The saturation field of the spin-(½, 1) Heisenberg zigzag ladder with unequal legs

Each cell n ∈ ℤ has spins aₙ and bₙ of lengths ½ and 1 (ħ = 1), and

H = H₀ − h Sᶻ_total, with H₀ = Σₙ [−aₙ·bₙ − bₙ·aₙ₊₁ + 1.5 aₙ·aₙ₊₁ + 0.5 bₙ·bₙ₊₁].

Bracket h_sat, the least h at which the polarized state is a ground state.

Bounds and percentage ranges are rounded outwards (lower ends down, upper ends up), but values after ≈ are rounded to the nearest. Excesses come from the printed numbers.

The polarized state has ⟨H₀⟩ = −2 × 1/2 + 1.5 × 1/4 + 0.5 × 1 = −0.125 per cell. A magnon (one spin lowered by a step) of momentum k costs an eigenvalue of h + T, where the Hermitian matrix T has

T_aa = 0.5 + 1.5 cos k, T_bb = cos k, T_ab = −0.5√2 (1 + e^(−ik)).

With u = cos k, det(h + T) = h² + 2.5uh + 0.5h + 1.5u² − 0.5u − 1. This is h(h + 3) at k = 0 and (h − 1)² at k = π. Over all k, the largest root in h occurs at k ≈ 0.815π. Below it a magnon lowers the energy, so h_sat ≥ h₁ = 11 − 4√6 ≈ 1.20204.

For each spin let ν = s − Sᶻ and β = S⁺/√(2s). Then, summing the quadratic form over sites, H = const + β†(h + T)β + V, with

V = Σₙ [−ν(aₙ)ν(bₙ) − ν(bₙ)ν(aₙ₊₁) + 1.5 ν(aₙ)ν(aₙ₊₁) + 0.5 ν(bₙ)ν(bₙ₊₁) + h ν(bₙ)(ν(bₙ) − 1)/2].

Magnons attract through ν(aₙ)ν(bₙ) and ν(bₙ)ν(aₙ₊₁), so h₁ might not suffice.

N magnons that change H₀ by E prove h_sat ≥ −E/N. A site named twice is lowered twice. On Bloch sums of the magnon pairs a₁b₁, a₁b₂, b₁a₂ and b₁a₃ with momentum 0, H₀ changes by [[−0.5, 1.25, 1.25, 0], [1.25, 0.5, 0, 0], [1.25, 0, −0.5, 1.25], [0, 0, 1.25, 0.5]], with lowest level at most −2.3067, so h_sat ≥ 1.1533, not yet above h₁. Each row below limits the span from the first magnon to the last, in sites ordered a₁, b₁, a₂, …, which cramps the larger N.

N | greatest span | states | momentum | mean span | h_sat ≥ | above h₁?
2 | 48 | 97 | 0.18π | 2.5 | 1.2241 | yes
3 | 24 | 600 | 0.65π | 9.7 | 1.2175 | yes
4 | 12 | 644 | 0.18π | 8.0 | 1.1762 | no
5 | 8 | 404 | π | 6.2 | 1.0431 | no
6 | 6 | 144 | 0 | 5.2 | 0.8393 | no

The two magnons favour a₁b₁ (29%), b₁a₂ (29%) and a₁b₂ (9.6%), with the rest spread over other configurations.

From above, H is the sum of the translates of

K = −(1/2) (a₁·b₁ + a₂·b₂) − b₁·a₂ + (3/2) a₁·a₂ + (1/2) b₁·b₂ − h[(1/2) (aᶻ₁ + aᶻ₂ + bᶻ₁ + bᶻ₂)],

whose polarized state lies below all its states with 1, 2, 3 and 4 magnons beyond h ≈ 1.500, 1.57203, 1.333 and 0.786 respectively (no larger number needs more than the highest of these), so h_sat ≤ 1.573. Longer runs of sites, and added terms that cancel between translates, give these upper bounds:

best cluster tried of each length | equal shares | best terms added | excess over 1.2241 | time
a₁…b₂ | 1.573 | 1.50001 | 23% | 0.07 s
a₁…a₃ | 1.521 | 1.401 | 14% | 0.08 s
a₁…b₃ | 1.630 | 1.361 | 11% | 0.2 s
a₁…a₄ | 1.601 | 1.308 | 6.9% | 0.6 s

So 1.2241 ≤ h_sat ≤ 1.308, which exceeds h₁ by 1.8 to 8.9%. The lower bound comes from the row with N = 2 and greatest span 48, and the upper from the row a₁…a₄, by separate certificates that are not printed.

With coupling g on bₙ·bₙ₊₁, the cluster a₁…a₄ confirms each h₁ as h_sat to 0.00001:

g | h₁ | reached at
0.25 | 1 | k = π
0.75 | 2 | k = π
1 | 3 | k = π
1.5 | 5 | k = π
2 | 7 | k = π